Two electrons in a lattice of three wells, in one dimension

Two electrons (ħ = m = 1) move in the continuum between hard walls at x = ±6, in the potential v(x) = −0.25 cos(πx/2). They have the softened Coulomb repulsion w(r) = 1/√(r² + 1). E is the lowest singlet, and E′ the lowest triplet.

Bounds, including those on w, one-electron levels and Onsager's cost, are rounded outwards (lower ones down, upper ones up). Gaps come from the printed numbers.

The lowest one-electron levels are:
orbital | free wavenumber | energy to first order in v | certified at least
1 | (1/12)π | 0.034 + 0 | 0.006
2 | (1/6)π | 0.137 + 0 | 0.094
3 | (1/4)π | 0.308 − 0.125 | 0.177
4 | (1/3)π | 0.548 + 0 | 0.577
5 | (5/12)π | 0.857 + 0 | 0.870
Dropping w gives E ≥ 2 × 0.006 = 0.012, and w ≥ w(12) ≥ 0.083 raises that to 0.095.

Onsager: w is positive definite, so the two electrons with countercharges 0.5 and 0.5 at −3.5 and 3.5 have energy ≥ 0, self-terms included. In place of their repulsion, v gains 0.5w(|x + 3.5|) + 0.5w(|x − 3.5|), at a cost of ½(2 + 0.5² + 0.5²)w(0) + 0.25w(7) ≤ 1.286. The new levels give E ≥ 2 × 0.335 − 1.286 = −0.616, worse than dropping w.

A preliminary trial state gives E ≤ 0.3. Bazley's inequality w ≥ P[P(w + c)⁻¹P]⁻¹P − c holds for any projection P and shift c > 0. If P keeps the orbital products with energy under the cutoff 0.3 + c, all others stay at or above 0.3, and a finite matrix gives the bound. For the orbitals (1,1) alone, ⟨w⟩ ≈ 0.496 would become 1/2.384 − 0.05 ≈ 0.369 at c = 0.05. The cutoff 0.35 keeps five singlets and gives 0.293. The final trial state's main configurations in the first eight orbitals have these uncertified weights.
orbitals | energy | in that matrix's lowest state | in the final trial state
(1,1) | 2 × 0.006 = 0.012 | 0.4193 | 0.4166
(2,2) | 2 × 0.094 = 0.188 | 0.3312 | 0.3334
(1,3) | 0.006 + 0.177 = 0.183 | 0.2495 | 0.2448
(3,3) | 2 × 0.177 = 0.354 | left out | 0.0045
(1,5) | 0.006 + 0.870 = 0.876 | left out | 0.0006
all others | – | under 0.0005 | 0.0001

Rayleigh–Ritz gives upper bounds, and gaps are relative to w's effect, 0.283.
c | cutoff | states | lower | upper | gap | time
0.05 | 0.35 | 5 | 0.2939 | 0.2977 | 1.3% | 20 ms
1 | 1.3 | 14 | 0.295050 | 0.295109 | 0.021% | 20 ms
3 | 3.3 | 35 | 0.2950597 | 0.2950621 | 0.00085% | 30 ms
So 0.2950597 ≤ E ≤ 0.2950621. The trial state has ⟨w⟩ ≈ 0.179 and largest natural occupations 1.314, 0.667, 0.019, under 0.001.

The same method encloses the other state.
state | bound without w | main orbitals and weight | lower | upper | minus E
lowest triplet | 0.100 | (1,2), 85% | 0.2980396 | 0.2980430 | [0.0029775, 0.0029833]

Other repulsions give:
w | E | E′ − E
0.1/√(r² + 1) | [0.05961, 0.05962] | [0.06447, 0.06449]
0.25/√(r² + 1) | [0.11849, 0.11850] | [0.03826, 0.03828]
0.5/√(r² + 1) | [0.19201, 0.19202] | [0.01542, 0.01544]
1.5/√(r² + 1) | [0.37880, 0.37882] | [0.00073, 0.00076]